Counting the levels of BH⁵⁺ under −8/9 at R = 3

An electron in ℝ³ has H = −½Δ − 5/r_A − 1/r_B in atomic units, with A and B fixed 3 apart. How many states, not counting spin, lie below E = −8/9?

Intervals for energies are rounded outwards (lower ends down, upper ends up). The percentage comes from the printed numbers.

The united atom, of charge 6, has n < 9/2 there, or 1 + 4 + 9 + 16 = 30 states. The classical phase space holds 28.1. None of this is a proof.

With ξ = (r_A+r_B)/3, η = (r_B−r_A)/3 and axial angular momentum ±m, 2r_Ar_B(H + 8/9) splits into
X = −∂(ξ²−1)∂ + m²/(ξ²−1) + 4(ξ²−1) − 18ξ and Y = −∂(1−η²)∂ + m²/(1−η²) + 4(1−η²) − 12η.
Its positive prefactor keeps the number of negative directions, so each pair of eigenvalues with αᵢ + βⱼ < 0 is one level under −8/9, whose united-atom name has l = j+m and n = i+l+1. On Laguerre and Legendre series X and Y are diagonal plus squares. Dropping all squares gives αᵢ ≥ 4(2i+m+1) − m²/4 − 33.75 and βⱼ ≥ l(l+1) − 12. Keeping the squares among the first N and L coefficients raises these floors, and setting the other coefficients to zero gives ceilings. That brackets the number of levels at each m:
N | L | m=0 | m=1 | m=2 | m=3 | m≥4 | states | time
0 | 0 | 0–25 | 0–17 | 0–10 | 0–6 | 0–2 | 0–95 | 1 ms
2 | 3 | 5–20 | 4–12 | 3–6 | 1 | 0 | 21–58 | 6 ms
3 | 5 | 9–15 | 6–7 | 3 | 1 | 0 | 29–37 | 7 ms
4 | 7 | 10–11 | 6 | 3 | 1 | 0 | 30–31 | 9 ms
5 | 9 | 10 | 6 | 3 | 1 | 0 | 30 | 10 ms

Here are the eigenvalues, each certified to a unit in its last place, and the last β with which each α has a negative sum. All of them grow with m, so the first empty m ends the list.
m = 0: α = −20.6, −14.6, −6.2, 5.0, 18.4, …; β = −6.4, 3.8, 10.6, 15.5, 22.9, …. −20.6 pairs up to 15.5 (1sσ to 4fσ); −14.6 pairs up to 10.6 (2sσ to 4dσ); −6.2 pairs up to 3.8 (3sσ, 4pσ); 5.0 pairs up to −6.4 (4sσ).
m = 1: α = −19.7, −11.6, −1.4, 11.0, …; β = −0.5, 8.5, 15.3, 22.9, …. −19.7 pairs up to 15.3 (2pπ to 4fπ); −11.6 pairs up to 8.5 (3pπ, 4dπ); −1.4 pairs up to −0.5 (4pπ).
m = 2: α = −18.4, −8.5, 3.2, …; β = 6.0, 14.5, 22.8, …. −18.4 pairs up to 14.5 (3dδ, 4fδ); −8.5 pairs up to 6.0 (4dδ).
m = 3: α = −16.7, −5.4, …; β = 13.4, 22.6, …. −16.7 pairs up to 13.4 (4fφ).
m = 4: α = −14.8, …; β = 22.2, …. No sum is negative.
That makes exactly 10 + 2×(6 + 3 + 1) = 30 states.

The last level in is 4sσ, in [−0.936, −0.935], and the first out is 5fσ, in [−0.830, −0.829]. Phase space was 6.3% too low.

At R = 6, X's last terms become 16(ξ²−1) − 36ξ, and Y's 16(1−η²) − 24η.
m = 0: α = −32.60, −21.01, −4.95, 14.38, …; β = −14.22, 3.94, 18.28, 25.90, 31.25, 40.32, …. −32.60 pairs up to 31.25 (1sσ to 5gσ); −21.01 pairs up to 18.28 (2sσ to 4dσ); −4.95 pairs up to 3.94 (3sσ, 4pσ).
m = 1: α = −28.3, −14.0, 3.9, 24.6, …; β = −4.2, 12.2, 24.3, 31.7, …. −28.3 pairs up to 24.3 (2pπ to 4fπ); −14.0 pairs up to 12.2 (3pπ, 4dπ); 3.9 pairs up to −4.2 (4pπ).
m = 2: α = −23.5, −7.0, 12.5, …; β = 6.0, 20.9, 31.6, …. −23.5 pairs up to 20.9 (3dδ, 4fδ); −7.0 pairs up to 6.0 (4dδ).
m = 3: α = −18.40, −0.01, …; β = 16.65, 30.22, …. −18.40 pairs up to 16.65 (4fφ).
m = 4: α = −13.1, …; β = 27.9, …. No sum is negative.
That makes exactly 10 + 2×(6 + 3 + 1) = 30 states. From R = 3, the list gains 5gσ but loses 4sσ.

At R = 12, X's last terms become 64(ξ²−1) − 72ξ, and Y's 64(1−η²) − 48η.
m = 0: α = −60.0, −32.8, −1.3, 34.0, …; β = −30.1, 4.0, 34.1, 59.0, 59.4, 74.3, …. −60.0 pairs up to 59.4 (1sσ to 5gσ); −32.8 pairs up to 4.0 (2sσ, 3pσ); −1.3 pairs up to −30.1 (3sσ).
m = 1: α = −47.6, −18.1, 15.4, …; β = −12.1, 20.1, 48.0, …. −47.6 pairs up to 20.1 (2pπ, 3dπ); −18.1 pairs up to −12.1 (3pπ).
m = 2: α = −35.0, −3.3, …; β = 6.0, 36.3, …. −35.0 pairs up to 6.0 (3dδ).
m = 3: α = −22.2, …; β = 24.3, …. No sum is negative.
That makes exactly 8 + 2×(3 + 1) = 16 states. From R = 3, the list gains 5gσ but loses 4fφ, 4fδ, 4fπ, 4dδ, 4dπ, 4dσ, 4pπ, 4pσ and 4sσ.